Certified correlations of the spin-½ Heisenberg chain of linked squares

Each cell n ∈ ℤ has spins aₙ, bₙ, cₙ and dₙ of length ½ (ħ = 1), and

H = Σₙ [aₙ·bₙ + aₙ·cₙ + bₙ·dₙ + cₙ·dₙ + 0.5 dₙ·aₙ₊₁].

Bound the mean of O = aₙ·dₙ, averaged over n, in every ground state, and then other correlations.

Bounds, including those on probabilities, are rounded outwards (lower ones down, upper ones up). Widths and probabilities come from the printed bounds.

The spectrum of O runs from −0.75 to 0.25. A matrix-product state of bond dimension χ = 32 has energy at most U = −2.02049 per cell. A ground state of H is a trial state for H + tΣₙO, so if that operator's energy is at least L(t), then t⟨O⟩ ≥ L(t) − U.

For t = 1, that operator is the sum of the translates of

K = a₂·b₂ + a₂·c₂ + b₂·d₂ + c₂·d₂ + 0.25 d₁·a₂ + 0.25 d₂·a₃ + a₂·d₂.

The sectors of K begin at −1.765 for total spin 0, −1.780 for 1, −0.758 for 2 and 1.375 for 3. So ⟨O⟩ ≥ (−1.780 + 2.02049)/1 ≥ 0.240.

Averaged over translations, any state's density matrix on the consecutive sites c₁, d₁, a₂, b₂, c₂, d₂, a₃, b₃, c₃, d₃, a₄ (written c₁…a₄) has equal marginals on its first and last seven spins. Minimizing the energy over all such matrices, at round values of t picked with hindsight from the optimization below, gives:

t | L(t) | ⟨O⟩
−1 | −2.2683 | ≤ 0.2479
−0.5 | −2.1443 | ≤ 0.2477
−0.2 | −2.07009 | ≤ 0.2480
0.2 | −1.97149 | ≥ 0.2450
0.5 | −1.8979 | ≥ 0.2451
1 | −1.7765 | ≥ 0.2439

With t optimized for each side, and shown rounded, the interval closes as follows. Each row rests on separate certificates, which are not printed. At infinite t, H drops out, which leaves a bound on O alone, such as an end of its spectrum. Widths are fractions of the operator's spectral range.

best cluster tried of each length, by L(0) | L(0) | best t (lower, upper) | ⟨O⟩ | width | time
a₁…a₂ | −2.047 | 1.24, −∞ | 0.214 to 0.25 | 3.6% | 0.2 s
d₁…a₃ | −2.0259 | 1.077, −∞ | 0.2406 to 0.25 | 0.94% | 0.05 s
a₁…c₂ | −2.0259 | 1.0, −∞ | 0.2405 to 0.25 | 0.95% | 0.08 s
a₁…d₂ | −2.0259 | 1.076, −∞ | 0.2406 to 0.25 | 0.94% | 0.1 s
a₁…a₃ | −2.0215 | 0.64, −1.4 | 0.2441 to 0.2488 | 0.47% | 0.3 s
a₁…b₃ | −2.02112 | 0.54, −0.94 | 0.2444 to 0.2482 | 0.38% | 0.8 s
c₁…a₄ | −2.02074 | 0.36, −0.51 | 0.2453 to 0.2476 | 0.23% | 2 s

Without any U, c₁…a₄ allows −0.75 to 0.25; with U = −1.12499 (χ = 1), −0.230 to 0.25; with U = −1.687 (χ = 2), 0.055 to 0.25; with U = −2.01981 (χ = 4), 0.2439 to 0.2485.

The same method bounds other means. The last two columns, from the density matrix that gives L(0) and from the trial state, are uncertified.

operator | spectral range | proved on c₁…a₄ | width | at L(0) | trial state
aₙ·bₙ | 1 | −0.504 to −0.484 | 2.0% | −0.494 | −0.494
dₙ·aₙ₊₁ | 1 | −0.098 to −0.077 | 2.1% | −0.087 | −0.086
bₙ·cₙ | 1 | 0.24983 to 0.25 | 0.017% | 0.25000 | 0.25000
cₙ·aₙ₊₁ | 1 | 0.051 to 0.068 | 1.7% | 0.059 | 0.058
aₙ·dₙ | 1 | 0.2453 to 0.2476 | 0.23% | 0.2465 | 0.2464
cₙ·bₙ₊₁ | 1 | −0.061 to −0.040 | 2.1% | −0.050 | −0.047
aₙ·aₙ₊₁ | 1 | −0.050 to −0.031 | 1.9% | −0.041 | −0.038
aₙ·bₙ₊₁ | 1 | 0.025 to 0.044 | 1.9% | 0.034 | 0.030
dₙ·aₙ₊₂ | 1 | 0.004 to 0.032 | 2.8% | 0.020 | 0.007

These averages over n have consequences. The spins aₙ and bₙ are entangled for at least some n, as −0.484 < −0.25, the limit for separable states, and form a singlet with mean probability 73.4 to 75.4%.